13 repelling beads joined by 15 springs into two beads bridged by strands of 3, 4, 4 and 4 springs

Classical beads a to m move in three dimensions. Each of the springs ab, ag, bc, bj, bm, cd, de, ef, eh, ek, fg, hi, ij, kl, lm has the energy r²/2, and each of the 78 pairs of beads adds 1/r³, r being their distance. Springs can cross. Enclose the lowest energy E₀.

Bounds are rounded outwards (lower ones down, upper ones up), the best c down, and energies in other dimensions up. Unless stated otherwise, gaps come from the printed bounds.

For any w > 0, 1/r³ ≥ m(w) − wr²/2 with m = (5/2)(w/3)^(3/5), and equality at w = 3/r⁵. Giving each pair a weight w leaves Σ m(w) plus a quadratic form in the positions, with the matrix Ω = L − L(w), where L is the springs' graph Laplacian and L(w) that of the weights. So Ω ⪰ 0 proves E₀ ≥ Σ m(w).

Equal weights. The degrees are 2, 4, 2, 2, 4, 2, 2, 2, 2, 2, 2, 2, 2, and det(λ − L) = λ(λ − 2)²(λ² − 4λ + 2)²(λ³ − 9λ² + 22λ − 13)². Its lowest nonzero root, 0.5858, must cover the eigenvalue 13w of L(w), so w = 0.04506 (rounded down) and E₀ ≥ 15.70.

Paths. There are 15, 23, 31, 9 pairs at graph distances D = 1, 2, 3, 4. Try w = c/D⁵. By Cauchy–Schwarz a pair's r² is at most D times the sum of r² along a shortest path, so it loads each spring there by c/D⁴, shared equally among such paths. The loads, divided by c, are
ab bj bm ef eh ek: 1 + 4/16 + 7/81 + 3/256 = 1.3481
bc de: 1 + 4/16 + 7/81 = 1.3364
cd: 1 + 2/16 + 7/81 = 1.2114
ag fg hi ij kl lm: 1 + 2/16 + 5/81 + 3/256 = 1.1984
Loads up to 1 keep Ω ⪰ 0, so c ≈ 0.7418. The unrounded c gives m ≈ 1.0810, 0.1351, 0.0400, 0.0169 and E₀ ≥ 20.71. Testing Ω directly allows c = 0.8249, for 22.07.

Free weights. E is convex in the Gram matrix of the beads, so its minimum in 12 dimensions is easy to find, and its unrounded distances give the best w, here rounded down.
pairs | D | r | w | m | r in 3D
ab bj bm ef eh ek | 1 | 1.397 | 0.564 | 0.91714 | 1.41–1.42
ag fg hi ij kl lm | 1 | 1.332 | 0.716 | 1.05832 | 1.33–1.34
bc de | 1 | 1.393 | 0.571 | 0.92395 | 1.40
cd | 1 | 1.335 | 0.706 | 1.04942 | 1.33
ac cj cm df dh dk | 2 | 2.200 | 0.0582 | 0.23476 | 1.93–2.71
af hj km | 2 | 2.302 | 0.0463 | 0.20465 | 2.28–2.32
aj am fh fk hk jm | 2 | 2.286 | 0.048 | 0.20913 | 2.02–2.82
bd ce | 2 | 2.313 | 0.0453 | 0.20199 | 2.31
bg bi bl eg ei el | 2 | 2.423 | 0.0358 | 0.17539 | 2.44
ad cf ch ck dj dm | 3 | 2.813 | 0.017 | 0.11219 | 2.61–3.22
ae bf bh bk ej em | 3 | 2.797 | 0.0175 | 0.11415 | 2.78–2.81
ai al fi fl gh gj gk gm hl ik im jl | 3 | 3.084 | 0.0107 | 0.08498 | 2.79–3.68
be | 3 | 2.552 | 0.0277 | 0.15037 | 2.53
cg ci cl dg di dl | 3 | 2.810 | 0.0171 | 0.11258 | 2.50–3.42
ah ak fj fm hm jk | 4 | 3.244 | 0.00834 | 0.07318 | 3.06–3.65
gi gl il | 4 | 3.385 | 0.00675 | 0.06445 | 2.99–4.17
Ω has the diagonal 0.447, 1.504, 0.401, 0.401, 1.504, 0.447, 0.406, 0.447, 0.406, 0.447, 0.447, 0.406, 0.447, and exact elimination finds only the positive pivots 0.447, 1.08, 0.265, 0.111, 0.248, 0.266, 0.002, 0.203, 0.1, 0.004, 0.007, 0.006. So E₀ ≥ 23.31. Weights of 14 digits (0.02 s) give 23.33, and with the best of 150 descents in 3D,
23.33 ≤ E₀ ≤ 23.69.

Relative to the upper bound, the gap is 34% with equal weights, 13% with paths, 6.8% with the best c and 1.5% with free weights. The relaxed optimum spans 4 dimensions (numerically), with Σx² = 12.1, 11.0, 11.0, 5.24 along its principal axes. The trial has Σx² = 16.6, 12.1, 11.2. Of the gap, from unrounded values, 0.1% is the quadratic form Ω, and the tangents lose 99.9%, led by the rows of ac (31.6%), aj (27.2%) and ai (14.8%). The best energies found in 1D (71.41) and in 2D (28.18) obey the same bound.